Rydberg blockade on a king's graph with vacancies (16 atoms), at detuning Δ = 6

16 atoms sit on a square grid of spacing 1 (dots are empty):
  1  2  3  4  5
  6  7  8  .  9
 10 11 12 13 14
  .  .  . 15 16
A radius of 1.6 blockades 36 pairs. No such pair may be doubly excited. In units of half the Rabi frequency, H = −Σ σˣᵢ − Δk on the allowed configurations, where k counts excited atoms and Δ = 6. Bound the lowest energy E₀.

Bounds, including those on Hψ/ψ, ⟨k⟩ and the cliques' levels, are rounded outwards (lower ones down, upper ones up). Widths come from the printed bounds.

Keeping the blockade only inside the cliques {1,2,6}, {3}, {4,5,9}, {7,8,11,12}, {10}, {13,14,15,16} enlarges the space, which can only lower the energy. Each clique is then a superatom whose drive grows as √size, with lowest level −(6 + √(36 + 4×4))/2 > −6.606, −(6 + √(36 + 4×3))/2 > −6.465 and −(6 + √(36 + 4×1))/2 > −6.163, so E₀ ≥ −2×6.606 − 2×6.465 − 2×6.163 = −38.468.

Off-diagonal elements are ≤ 0, so E₀ ≥ min Hψ/ψ for any ψ > 0 (Barta). The N(k) configurations with k excitations leave at most F(k) atoms free to be excited. Take ψ = 2.4ᵏ. Then Hψ/ψ (last column) is lowest for an excited set that leaves the most free:
k | N | such a set | its free atoms | F | −k/2.4 − 6k − 2.4F ≥
0 | 1 | {} | {1…16} | 16 | −38.4
1 | 16 | {5} | {1,2,3,6,7,8,10…16} | 13 | −37.62
2 | 84 | {1,10} | {3,4,5,8,9,12…16} | 10 | −36.84
3 | 175 | {1,3,5} | {10…16} | 7 | −36.05
4 | 142 | {1,3,5,10} | {12…16} | 5 | −37.67
5 | 40 | {1,3,5,10,12} | {14,16} | 2 | −36.89
6 | 3 | {1,3,5,10,12,14} | {} | 0 | −38.5
So this ψ gives E₀ ≥ −38.50. From above, ψ = 13ᵏ weights the rows by N×169ᵏ, mostly k = 5 (7.3%) and k = 6 (92.5%). The unrounded weights give ⟨k⟩ ≥ 5.9238, so E₀ ≤ −(6 + 2/13)⟨k⟩ ≤ −36.45.

Now let ψ be any function of k. Barta gives E₀ ≥ −38 if every ratio r(k) = ψ(k+1)/ψ(k) has F(k)r(k) ≤ 38 − 6k − k/r(k−1). Rounding each down:
  r(0) = 38/16 → 2.375
  r(1) = (38 − 6 − 1/2.375)/13 → 2.429
  r(2) = (38 − 12 − 2/2.429)/10 → 2.517
  r(3) = (38 − 18 − 3/2.517)/7 → 2.686
  r(4) = (38 − 24 − 4/2.686)/5 → 2.502
  r(5) = (38 − 30 − 5/2.502)/2 → 3
and finally 38 − 36 − 6/3 ≈ 0 ≥ 0. This is a tridiagonal eigenproblem with squared off-diagonals (k+1)F(k) = 16, 26, 30, 28, 25, 12. Rayleigh's upper bound replaces F(k) by its mean (k+1)N(k+1)/N(k), giving 16, 2²×84/16 ≈ 21.0, 3²×175/84 ≈ 18.8, 4²×142/175 ≈ 13.0, 5²×40/142 ≈ 7.04, 6²×3/40 ≈ 2.70.

Barta's and Rayleigh's bounds, each optimized separately, with parameters counted after symmetry and widths relative to the 1.1945 that driving provably gains below −36:
  ψ(k), from the two tridiagonal eigenvalues (6 parameters): [−37.9996, −36.4607], 129%
  a factor per excited atom (16 parameters, 0.1 s): [−37.3392, −37.1772], 14%
  × a function of k (21 parameters): [−37.2893, −37.1773], 9.4%
  × a factor per free atom (33 parameters, 0.4 s): [−37.1994, −37.1940], 0.45%
  × pair factors at distance 2 in the blockade graph (66 parameters, 1 s): [−37.1990, −37.1940], 0.42%
  eigenvector (all 461 configurations): [−37.1946, −37.1945]

Eigenvectors also give E₀ ≥ −35.7431 at Δ = 5.75 and −38.6496 at 6.25. By concavity in Δ, the ground state's ⟨k⟩ lies between 4(37.1945 − 35.7431) = 5.8056 and 4(38.6496 − 37.1945) = 5.8204. So a measurement finds one of the 3 maximum independent sets with probability ≥ ⟨k⟩ − 5 ≥ 0.8056 (numerically 0.83).